Envelope bounds from Coulomb and oscillator tangents

A particle in three dimensions has H = −∇² + V with V = √(r² + 4) − 8/√r (ħ²/2m = 1). E(n, ℓ) is the level with n radial nodes and angular momentum ℓ. Enclose E(0, 0), E(0, 2) and E(1, 5).

Bounds are rounded outwards (lower ones down, upper ones up). Percentage gaps come from the rounded numbers as printed.

Here V′ = 4/r^(3/2) + r/√(r² + 4), and
  (r²V′)′ = 2/√r + 2r²(r² + 6)/(r² + 4)^(3/2) ≥ 0
  (V′/r)′ = −10/r^(7/2) − r/(r² + 4)^(3/2) ≤ 0
So V is convex in −1/r and concave in r². It lies above each tangent A − Z/r, with levels A − Z²/(2n + 2ℓ + 2)², and below each tangent B + ω²r², with levels B + ω(4n + 2ℓ + 3).

E(0, 0). The best Coulomb contact solves r³V′ = 2, near r = 0.615. At r = 9/16, Z = r²V′ = 3 + 729√1105/282880 and A = V + rV′ = 593√1105/8840 − 16/3, so E ≥ 593√1105/8840 − 16/3 − (3/2 + 729√1105/565760)² > −5.49. For the oscillator r³V′ = 9/2 near 1.01. At r = 1, ω² = V′/(2r) = 2 + √5/10 and B = V − rV′/2 = 9√5/10 − 10, so E ≤ 9√5/10 − 10 + 3√(2 + √5/10) < −3.51.

E(0, 2). The best Coulomb contact solves r³V′ = 18, near r = 2.05. At r = 49/25, Z = r²V′ = 28/5 + 117649√29/235625 and A = V + rV′ = 7302√29/9425 − 20/7, so E ≥ 7302√29/9425 − 20/7 − (14/15 + 117649√29/1413750)² > −0.60. For the oscillator r³V′ = 49/2 near 2.36. At r = 9/4, ω² = V′/(2r) = 64/243 + 2√145/145 and B = V − rV′/2 = 209√145/1160 − 20/3, so E ≤ 209√145/1160 − 20/3 + 7√(64/243 + 2√145/145) < 0.10.

E(1, 5). The best Coulomb contact solves r³V′ = 98, near r = 4.15. At r = 4, Z = r²V′ = 8 + 32√5/5 and A = V + rV′ = 18√5/5 − 2, so E ≥ 18√5/5 − 2 − (4/7 + 16√5/35)² > 3.51. For the oscillator r³V′ = 289/2 near 4.80. At r = 81/16, ω² = V′/(2r) = 2048/59049 + 8√7585/7585 and B = V − rV′/2 = 8609√7585/242720 − 40/9, so E ≤ 8609√7585/242720 − 40/9 + 17√(2048/59049 + 8√7585/7585) < 4.70.

The bounds, and their gap as a share of the state's kinetic energy, are
level | lower | upper | numerical (uncertified) | kinetic energy (uncertified) | gap
E(0, 0) | −5.49 | −3.51 | −4.778 | 2.60 | 76%
E(0, 2) | −0.60 | 0.10 | −0.244 | 2.24 | 31%
E(1, 5) | 3.51 | 4.70 | 4.271 | 3.09 | 39%